Anisotropic two-photon Rabi model: which of two sectors lies lower

A doublet (σz = ±1, σ₊ = σ₋† = |↑⟩⟨↓|) couples to an untruncated oscillator a. In units of a's quantum,
H = a†a + σz + 0.4(a²σ₊ + a†²σ₋) + 0.3(a†²σ₊ + a²σ₋).
E₁ is the lowest energy among the states that H connects to |0,↓⟩ (no quanta), and E₂ the same for |0,↑⟩. Enclose E₂ − E₁.

Bounds are rounded outwards (lower ones down, upper ones up), and pivots are rounded down. Gaps come from the printed numbers.

First sector. a²σ₊ annihilates |0,↓⟩, and a†²σ₊ and a†²σ₋ alternately generate |0,↓⟩, |2,↑⟩, |4,↓⟩, |6,↑⟩, |8,↓⟩, …. In this chain d(n) = ⟨n|H|n⟩ and β(n) = ⟨n−1|H|n⟩², counting sites from 0.
|4j,↓⟩: d(2j) = 4j − 1, β(2j) = 0.16(4j)(4j−1).
|4j+2,↑⟩: d(2j+1) = (4j+2) + 1 = 4j + 3, β(2j+1) = 0.09(4j+2)(4j+1).
Thus d = −1, 3, 3, 7, 7, 11, 11, 15, … and β = 0, 0.18, 1.92, 2.7, 8.96, 8.1, 21.12, 16.38, ….

Second sector. a²σ₋ annihilates |0,↑⟩, and a†²σ₋ and a†²σ₊ alternately generate |0,↑⟩, |2,↓⟩, |4,↑⟩, |6,↓⟩, |8,↑⟩, ….
|4j,↑⟩: d(2j) = 4j + 1, β(2j) = 0.09(4j)(4j−1).
|4j+2,↓⟩: d(2j+1) = (4j+2) − 1 = 4j + 1, β(2j+1) = 0.16(4j+2)(4j+1).
Thus d = 1, 1, 5, 5, 9, 9, 13, 13, … and β = 0, 0.32, 1.08, 4.8, 5.04, 14.4, 11.88, 29.12, ….

In the first sector, ψ = (50, −6, 2) has Σψ² = 2540 and Σdψ² = −2500 + 108 + 12 = −2380, and the links subtract 2(300√0.18 + 12√1.92) ≥ 287.8, so ⟨H⟩ ≤ (−2380 − 287.8)/2540 ≤ −1.05. For any weight q > 0, a link can lower the energy by at most qψ(n)² + (β/q)ψ(n−1)², by a completed square. So H ≥ diag R, with R(n) = d(n) − q(n) − β(n+1)/q(n+1) and q(0) = 0. In the second sector, q(2j) = 0.625(4j) and q(2j+1) = 0.625(4j+2) give
R(2j) = 4j + 1 − 0.625(4j) − 0.256(4j+1) = 0.476j + 0.744,
R(2j+1) = 4j + 1 − 0.625(4j+2) − 0.144(4j+3) = 0.924j − 0.682.
Beyond site 3, R(n) ≥ R(5) = 1.166 ≥ x = 0.256, so there the pivots of H − x, eliminated inwards by p(n) = d(n) − x − β(n+1)/p(n+1), are at least q(n). From q(4) = 5, rounding down:
p(3): 4.744 − 5.04/5 → 3.736
p(2): 4.744 − 4.8/3.736 → 3.459
p(1): 0.744 − 1.08/3.459 → 0.431
p(0): 0.744 − 0.32/0.431 → 0.001
All are positive, so E₂ ≥ 0.256 > −1.05 ≥ E₁.

Conversely, for E₂, ψ = (39, −50, 14, −6) has Σψ² = 4253 and Σdψ² = 1521 + 2500 + 980 + 180 = 5181, and the links subtract 2(1950√0.32 + 700√1.08 + 84√4.8) ≥ 4029.1, so ⟨H⟩ ≤ (5181 − 4029.1)/4253 ≤ 0.271. For E₁, q(2j) = 0.625(4j) and q(2j+1) = 0.625(4j+2) give
R(2j) = 4j − 1 − 0.625(4j) − 0.144(4j+1) = 0.924j − 1.144,
R(2j+1) = 4j + 3 − 0.625(4j+2) − 0.256(4j+3) = 0.476j + 0.982.
Beyond site 3, R(n) ≥ R(4) = 0.704 ≥ x = −1.053, and from q(4) = 5:
p(3): 8.053 − 8.96/5 → 6.261
p(2): 4.053 − 2.7/6.261 → 3.621
p(1): 4.053 − 1.92/3.621 → 3.522
p(0): 0.053 − 0.18/3.522 → 0.001
Hence 1.306 ≤ E₂ − E₁ ≤ 0.271 + 1.053 = 1.324.

With more digits, and the two gaps' sum relative to the splitting of about 1.31:
last site kept | E₁ | E₂ | both gaps/splitting | decided | time
1 | [−1.055, −1.044] | [0.17, 0.44] | 0.21 | yes | 7 ms
2 | [−1.0518, −1.0503] | [0.242, 0.308] | 0.052 | yes | 6 ms
4 | [−1.051065, −1.051038] | [0.2607, 0.2639] | 0.0025 | yes | 7 ms
5 | [−1.0510549, −1.0510507] | [0.26131, 0.26191] | 4.6e-4 | yes | 10 ms
7 | [−1.051053337, −1.051053244] | [0.261495, 0.261518] | 1.8e-5 | yes | 6 ms
So 1.312548 ≤ E₂ − E₁ ≤ 1.312572 from the last row, against 2 without the coupling. The last row's upper states have ⟨a†a⟩ ≈ 0.0376 and ⟨σz⟩ ≈ −0.971, against ⟨a†a⟩ ≈ 1.49 and ⟨σz⟩ ≈ −0.206 (uncertified).

With the couplings scaled by λ:
λ | E₂ − E₁
0.25 | [1.85, 1.86]
0.5 | [1.69, 1.70]
0.75 | [1.51, 1.52]
1 | [1.31, 1.32]
1.25 | [1.04, 1.05]